Exactly solvable pieces for the spin-1/2 Heisenberg model on the anisotropic triangular lattice, J = (1, 1/2)

Spins 1/2 sit on the infinite anisotropic triangular lattice. Its 2D cell has one site (A), and A(0,1) is A shifted by (0,1) cells. Each cell's three bonds form two symmetry classes:
class 1, J₁ = 1: A–A(0,1), A–A(1,−1) (making a connected net)
class 2, J₂ = 1/2: A–A(1,0) (making chains)
H = Σ J Sᵢ·Sⱼ counts each bond once, with ħ = 1. Bound the ground-state energy per site, e.

Decimal bounds are rounded outwards (lower ones down, upper ones up). Gaps and percentages come from the printed numbers.

Let cₖ be the mean of ⟨S·S⟩ over class k. The classes have 2 and 1 bonds per site, so e = 2c₁ + (1/2)c₂. An operator inequality on a small piece, averaged over its symmetry copies, constrains c₁ and c₂ in any state. Minimizing e under such constraints gives a lower bound. A piece's sites are numbered as listed, and a sum of spins shares its letter with its quantum number.

Single bonds allow −3/4 ≤ c₁, c₂ ≤ 1/4, so e ≥ −15/8, with the optimum c = (−3/4, −3/4).

Stars.
(a) On the four-arm star {A, A(0,1), A(0,−1), A(1,−1), A(−1,1)}, K = S₂+S₃+S₄+S₅ and T = S₁+K give S₁·K = (1/2)T(T+1) − (1/2)K(K+1) − 3/8, with minimum −3/2 at (K, T) = (2, 3/2) (next −1 at (1, 1/2), then 0 at (0, 1/2)). Its four bonds of class 1 give 4c₁ ≥ −3/2, which the last optimum's −3 violates.
(b) On the six-arm star {A, A(1,0), A(−1,0), A(0,1), A(0,−1), A(1,−1), A(−1,1)}, K = S₂+…+S₇ and T = S₁+K give S₁·K = (1/2)T(T+1) − (1/2)K(K+1) − 3/8, with minimum −2 at (K, T) = (3, 5/2) (next −3/2 at (2, 3/2), then −1 at (1, 1/2)). Its bonds 1–4, 1–5, 1–6, 1–7 (class 1) and 1–2, 1–3 (class 2) give 4c₁ + 2c₂ ≥ −2, which the last optimum's −9/2 violates.
By (a) and (b), e = (1/4)(4c₁) + (1/4)(4c₁ + 2c₂) ≥ −3/8 − 1/2 = −7/8, now at c = (−3/8, −1/4).

Simplices.
(c) On the triangle {A, A(1,0), A(0,1)}, T = S₁+S₂+S₃ gives S₁·S₂ + S₁·S₃ + S₂·S₃ = (1/2)T(T+1) − 9/8, with minimum −3/4 at T = 1/2 (next 3/4 at 3/2). Its bonds 1–3, 2–3 (class 1) and 1–2 (class 2) give 2c₁ + c₂ ≥ −3/4, which the last optimum's −1 violates.
By (a) and (c), e = (1/4)(4c₁) + (1/2)(2c₁ + c₂) ≥ −3/8 − 3/8 = −3/4, now at c = (−3/8, 0).

Complete multipartite pieces.
(d) On the square {A, A(1,0), A(0,1), A(1,−1)} (opposite corners first), K = S₁+S₂, L = S₃+S₄ and T = K+L give K·L = (1/2)T(T+1) − (1/2)L(L+1) − (1/2)K(K+1), with minimum −2 at (K, L, T) = (1, 1, 0) (next −1 at (1, 1, 1)). Its four bonds of class 1 give 4c₁ ≥ −2, which the last optimum's −3/2 satisfies.
They gain nothing, as c = (−3/8, 0) still satisfies both inequalities kept for these pieces. The other is 2c₁ + 2c₂ ≥ −2, from equal weights on the square {A, A(0,1), A(1,0), A(−1,1)} (opposite corners first).

Pieces with weighted inner bonds.
(e) On the bow tie {A, A(0,1), A(−1,1), A(0,−1), A(1,−1)}, K = S₂+S₃, L = S₄+S₅, M = K+L and T = S₁+M give 2S₁·M + S₄·S₅ + S₂·S₃ = T(T+1) − M(M+1) + (1/2)L(L+1) + (1/2)K(K+1) − 9/4, with minimum −5/2 at (K, L, M, T) = (0, 1, 1, 1/2) and (1, 1, 2, 3/2) (next −3/2 at (0, 0, 0, 1/2) and (1, 1, 1, 1/2)), up to swapping like groups of sites. Its bonds 1–2, 1–3, 1–4, 1–5 (class 1) and 2–3, 4–5 (class 2), counted with their weights, give 8c₁ + 2c₂ ≥ −5/2, which the last optimum's −3 violates.
By (e), e = (1/4)(8c₁ + 2c₂) ≥ −5/8, now at c = (−5/16, 0).

Trial states give upper bounds.
Put A up, reversing with each step along the second axis. Then 2 of 2 and 0 of 1 bonds are antiparallel, so c = (−1/4, 1/4) and e ≤ −3/8 = −0.375.
On each antiparallel bond, with i up and j down, now apply exp(−2iθ SˣᵢSʸⱼ), and write s = sin θ, u = cos θ. These gates commute, and a partner of spin S shortens a site's mean spin by u^(2S). Summing 2S over a site's partners gives m = 4. With g = uᵐ⁻¹, a gated bond's ⟨S·S⟩ is multiplied by gᵢgⱼ + s(gᵢ + gⱼ), and any other's by u^(2S) for each partner that its ends don't share:
  c₁ = −(1/4)u⁶ − (1/2)su³
  c₂ = (1/4)u⁴
At s = 0.3, c ≈ (−0.318605, 0.207025) and e ≤ −0.5336.
Or isolate the braced square {A(0,1), A(1,−1), A, A(1,0)}, repeated by (2,−2) and (1,1). Rotation-averaged ground states make all other bonds vanish. On {A(0,1), A(1,−1), A, A(1,0)}, K = S₁+S₂, L = S₃+S₄ and T = K+L give K·L + (1/2)S₃·S₄ = (1/2)T(T+1) − (1/4)L(L+1) − (1/2)K(K+1) − 3/8, with minimum −15/8 at (K, L, T) = (1, 1, 0). So e ≤ (−15/8)/4 = −15/32 = −0.46875.

Each row keeps the pieces above it, except in the last column. Gaps run from the exact fractions above to the −0.5336 of the gated state, relative to its magnitude.
pieces added | inequalities kept for these pieces (the strongest for each left side) | e ≥ | gap | e ≥ from these and single bonds
single bonds | 4 | −1.8750 | 251% | −1.8750
stars | 6 | −0.8750 | 64% | −0.8750
simplices | 1 | −0.7500 | 41% | −0.8750
complete multipartite pieces | 2 | −0.7500 | 41% | −1.2500
pieces with weighted inner bonds | 25 | −0.6250 | 17% | −0.6250
The last column also rests on:
  for simplices, e = (1/2)(−c₂) + (2c₁ + c₂) ≥ −1/8 − 3/4 = −7/8
  for complete multipartite pieces, e = (3/8)(4c₁) + (1/4)(2c₁ + 2c₂) ≥ −3/4 − 1/2 = −5/4
Of the inequalities kept in all rows together, 28 aren't printed above, as no bound in the table needs them.

So −0.6250 ≤ e ≤ −0.5336. With e ≤ −0.5336, single bonds and the lettered inequalities force −0.375 ≤ c₁ ≤ −0.158; c₂ ≥ −0.433.